The low levels of He₂H₂⁵⁺ as an evenly spaced chain

Nuclei 1–4, of charges 2, 1, 1, 2, are fixed on the z axis at 0, 0.6, 1.2 and 1.8. An electron in ℝ³, at distances r₁, …, r₄ from them, has H = −½Δ − 2/r₁ − 1/r₂ − 1/r₃ − 2/r₄ in atomic units. Which levels lie below −1.805, and in what order?

Bounds are rounded outwards (lower ones down, upper ones up). Gaps come from the printed bounds.

The point group D∞h makes the sites within {1,4} and {2,3} equivalent. Sectors with axial angular momentum 0, 1, 2 are σ, π, δ, and g or u is the parity; πu and πg are 2-fold. The second level of σg is called 2σg. One s orbital on each of the 4 sites spans 2×σg and 2×σu, and the 12 p orbitals span 2×σg, 2×σu, 2×πu and 2×πg.

The table gives the distances Rᵢⱼ and, from their unrounded values, the potential of the other charges Zⱼ and ⟨H⟩ (rounded up) in each nucleus's own 1s orbital.
site | to 1 | to 2 | to 3 | to 4 | Σ Zⱼ/Rᵢⱼ | 1s energy
1 | 0 | 0.6 | 1.2 | 1.8 | 3.61 | −5.25
2 | 0.6 | 0 | 0.6 | 1.2 | 6.67 | −4.42

By Birman–Schwinger, the levels below −(1.9)²/2 are as many as the eigenvalues above 1.9 of Σ ZᵢPᵢₙ/n, where Zᵢ is site i's charge and Pᵢₙ projects on its shell n of Sturmians (hydrogen orbitals with exponent 1.9) in the inner product of −½Δ + 1.805. Past shell N, replacing 1/n by 0 can only lower that count, and by 1/(N+1) only raise it. The larger count is finite once 6/(N+1) < 1.9, from N = 3 on. Interval arithmetic gives these numbers of levels in each sector, and of states in all:
N | σg | σu | πu | πg | others | states | time
2 | ≥1 | ≥1 | ≥1 | ≥0 | ≥0 | ≥4 | 20 ms
3 | 2–3 | 1–2 | 1 | 0–1 | 0 | 5–9 | 50 ms
4 | 3 | 1–2 | 1 | 1 | 0 | 8–9 | 70 ms
6 | 3 | 2 | 1 | 1 | 0 | 9 | 90 ms
Once angular momentum 3 has no level, the centrifugal term empties all higher ones. So exactly 9 states, not counting spin, lie below −1.805.

Moving the exponent from 1.9 until a count changes encloses each level E.
level | N=4 (0.2 s) | N=8 (0.2 s) | N=20 (1.2 s) | functions | last gap/(−E)
1σg | [−6.34, −6.07] | [−6.265, −6.231] | [−6.2539, −6.2508] | 420 | 0.05%
2σg | [−3.19, −2.59] | [−2.986, −2.910] | [−2.9606, −2.9548] | 420 | 0.2%
3σg | [−2.47, −2.12] | [−2.371, −2.323] | [−2.3549, −2.3510] | 420 | 0.2%
1σu | [−5.26, −4.69] | [−5.102, −5.025] | [−5.0769, −5.0700] | 420 | 0.1%
2σu | [−2.12, −1.71] | [−2.011, −1.970] | [−1.9978, −1.9951] | 420 | 0.1%
1πu | [−3.050, −2.958] | [−3.0319, −3.0264] | [−3.03071, −3.03057] | 380 | 0.005%
1πg | [−2.08, −1.84] | [−2.030, −2.017] | [−2.02703, −2.02669] | 380 | 0.02%
Of 17 pairs of levels in different sectors, these columns order 14, 17 and 17. N = 20 proves 1σg < 1σu < 1πu < 2σg < 3σg < 1πg < 2σu.

The first excitation, to 1σu, costs between 1.17 and 1.19.

With all lengths times 2, N = 20 gives 1σg in [−4.055, −4.043], 1σu in [−3.879, −3.862], 1πu in [−2.19285, −2.19256], 2σg in [−3.013, −2.998], 3σg in [−1.7708, −1.7670], 1πg in [−1.79540, −1.79452] and 2σu in [−1.967, −1.956]. So on the way 1πu crosses 2σg, 3σg crosses 1πg, 3σg crosses 2σu and 1πg crosses 2σu.